The transverse-field Ising model on a doubly bridged pair of triangles, at Γ = 4

With Pauli matrices on 6 sites, H = C − Γ Σ Xᵢ and C = Σ J ZᵢZⱼ over 8 bonds:
J = −1 on 1–2, 1–3, 2–3, 2–5, 3–4, 4–5, 4–6, 5–6
Bound the lowest energy E₀.

Bounds are rounded outwards (lower ones down, upper ones up), and the values g(b) are rounded down before they are summed. Errors come from the printed bounds.

C is least, −8, in 2 configurations, such as all up. So −8 − 6×4 = −32 ≤ E₀ ≤ −24, the energy with every X = 1. Give each site half of its bonds' energy, of size at most ½Σ|J|. Xᵢ anticommutes with that, so E₀ ≥ −2×√(4² + 1²) − 4×√(4² + 1.5²) ≥ −25.335.

No off-diagonal element is positive, so E₀ ≥ min Hψ/ψ over configurations, for any ψ > 0 (Barta). Take ψ = r^(C/2) with r = 0.877. If flipping site i raises C by 2bᵢ, then Hψ/ψ = Σ g(bᵢ) with g(b) = −b/2 − 4×0.877ᵇ, which is at least −4.199 at b = 3, −4.077 at 2, −4.008 at 1, −4 at 0, −4.062 at −1, −4.201 at −2, −4.431 at −3. The worst configuration at each value of C:
C | configurations | down spins of the worst | Hψ/ψ
−8 | 2 | {} | 4g(3) + 2g(2) ≥ −24.95
−4 | 6 | {1} | 2g(3) + g(2) + 2g(1) + g(−2) ≥ −24.692
−2 | 16 | {2} | g(3) + g(2) + 2g(1) + g(0) + g(−3) ≥ −24.723
0 | 14 | {2,3,4,5} | 4g(1) + 2g(−2) ≥ −24.434
2 | 16 | {1,4} | 2g(1) + g(0) + g(−1) + g(−2) + g(−3) ≥ −24.71
4 | 10 | {2,4} | 2g(0) + 2g(−1) + 2g(−3) ≥ −24.986
So Barta's bound is E₀ ≥ −24.986.

The eigenvector certifies −24.55932 ≤ E₀ ≤ −24.55931. It has mean X ≈ 0.97, and weight ≈ 0.089 on the 2 minima of C. Optimized Barta and Rayleigh bounds, with sizes counted after symmetry, and errors from that upper end relative to the 0.55931 that it gains below −24:
  log ψ ∝ C (1 parameter): −24.964 (72%) and −24.5547 (0.82%)
  a weight per bond (3 parameters): −24.840 (50%) and −24.5548 (0.81%)
  + ZᵢZⱼ at distance 2 (5 parameters): −24.612 (9.4%) and −24.55926 (<0.01%)
  + all ZᵢZⱼ (6 parameters): −24.583 (4.2%) and −24.55929 (<0.01%)
  + any function of each bᵢ (7 parameters): −24.5659 (1.2%) and −24.55931 (<0.01%)
Minimizing ⟨H⟩ subject only to ⟨O†O⟩ ≥ 0 needs no enumeration. It gives −24.5691 (1.8%; 20 moments) with O spanned by 1 and single Paulis, −24.5691 (1.8%; 34 moments) with bond ZZ too and −24.55932 (<0.01%; 142 moments) with all bond strings.

The two simple lower bounds at other fields, each retuned:
Γ | anticommutation ≥ | r | Barta ≥ | E₀ ≤
0.25 | −8.15 | 0.37 | −8.12 | −8.07
1 | −10.04 | 0.618 | −9.71 | −9.22
3 | −19.75 | 0.839 | −19.32 | −18.78
10 | −60.55 | 0.95 | −60.38 | −60.20